Levels of the one-dimensional well e^(−(x − 1)²) + e^(−(x + 1)²), from integrals of the potential

On the whole line, H = −d²/dx² − g v(x), with v = e^(−(x − 1)²) + e^(−(x + 1)²). Write its levels as −κ², with κ₁ > κ₂ > …. Bound κ₁ for g = 0.08, 0.25, 0.67, 1.2, 2.5 and 6, using only integrals of v and its derivatives. Relative errors are in brackets.

Bounds are rounded outwards (lower ones down, upper ones up). Percentages come from the printed numbers.

The Faddeev–Zakharov trace identities say that Σκ = I₁ + m₀, Σκ³ = I₃ − 3m₂, Σκ⁵ = I₅ + 5m₄ and Σκ⁷ = I₇ − 7m₆. The I are the Korteweg–de Vries integrals below, and mₙ = −∫₀^∞ kⁿ ln|t(k)| dk/π, where t is the transmission amplitude. Since |t| ≤ 1, the mₙ are moments of a positive measure, and dropping them gives bounds that alternate in direction.

Here v′ = (2 − 2x)e^(−(x − 1)²) + (−2 − 2x)e^(−(1 + x)²) and v″ = (2 − 8x + 4x²)e^(−(x − 1)²) + (2 + 8x + 4x²)e^(−(1 + x)²). Over the whole line, and enclosed in interval arithmetic,
∫v ≈ 3.5449077
∫v² ≈ 2.8458635
∫v³ ≈ 2.47327904
∫v⁴ ≈ 2.222826
∫v′² ≈ 1.488923
∫vv′² ≈ 0.8904071
∫v″² ≈ 5.823709

I₁ = (1/4)∫gv ≈ 0.8862269g
I₃ = (3/16)∫g²v² ≈ 0.5335994g²
I₅ = (5/32)∫(g³v³ − g²v′²/2) ≈ 0.3864499g³ − 0.1163221g²
I₇ = (35/256)∫(g⁴v⁴ − 2g³vv′² + g²v″²/5) ≈ 0.3039020g⁴ − 0.2434707g³ + 0.1592420g²

For g ≤ 0.67 there is exactly one level: I₁ > 0 requires one, a wall at x = 0 removes at most one, and a validated node count finds none on either side of it. So κ₁ lies above I₁ and I₅^(1/5) (if I₅ > 0), and below I₃^(1/3) and I₇^(1/7). Cauchy–Schwarz does better: m₂² ≤ m₀m₄ raises the lower bound, and m₄² ≤ m₂m₆ lowers the upper one. Errors are measured from the middle of the node count's interval.
- g = 0.08: the four integrals are about 0.0708982, 0.00341504, −0.000546599 and 0.000906940. So κ₁ is above 0.070 (42%), and below 0.151 (25%) and 0.368 (205%). Cauchy–Schwarz leaves 0.079 (35%) to 0.146 (21%), and node counting gives 0.1207 < κ₁ < 0.1208.
- g = 0.25: the four integrals are about 0.221557, 0.0333500, −0.00123185 and 0.00733551. So κ₁ is above 0.221 (27%), and below 0.322 (5.8%) and 0.496 (63%). Cauchy–Schwarz leaves 0.266 (13%) to 0.315 (3.5%), and node counting gives 0.3043 < κ₁ < 0.3044.
- g = 0.67: the four integrals are about 0.593772, 0.239533, 0.0640128 and 0.0594964. So κ₁ is above 0.593 (2.5%) and 0.577 (5.1%), and below 0.622 (2.3%) and 0.669 (10%). Cauchy–Schwarz leaves 0.6047 (0.57%) to 0.6101 (0.31%), and node counting gives 0.60818 < κ₁ < 0.60819.

With any number of levels, κ₁³ ≤ I₃, κ₁⁷ ≤ I₇ and κ₁² ≥ I₅/I₃. If κ₁³ has to exceed I₃/2, then κ₁⁵ + (I₃ − κ₁³)^(5/3) ≥ I₅ is stronger.
- g = 1.2: the four integrals are about 1.06347, 0.768383, 0.500282 and 0.438762. So κ₁ is below 0.916 (4.2%) and 0.8890 (1.1%), and above 0.806 (8.3%) and 0.857 (2.5%). As I₁ exceeds the best upper bound, there are at least two levels. Node counting gives 0.87925 < κ₁ < 0.87926, and numerically κ ≈ 0.8793 and 0.3557, whose cubes make up 94% of I₃.
- g = 2.5: the four integrals are about 2.21557, 3.33500, 5.31127 and 9.06220. So κ₁ is below 1.50 (11%) and 1.371 (1.2%), and above 1.261 (6.9%) and 1.3532 (0.12%). As I₁ exceeds the best upper bound, there are at least two levels. Node counting gives 1.35480 < κ₁ < 1.35481, and numerically κ ≈ 1.3548 and 0.94448, whose cubes make up 99.8% of I₃.
- g = 6: the four integrals are about 5.31736, 19.2096, 79.2856 and 347.000. So κ₁ is below 2.68 (22%) and 2.31 (5.0%), and above 2.03 (7.7%). As I₁ exceeds twice the best upper bound, there are at least three levels. Node counting gives 2.199 < κ₁ < 2.200, and numerically κ ≈ 2.199, 1.919, 1.138 and 0.1537, whose cubes make up 99.8% of I₃.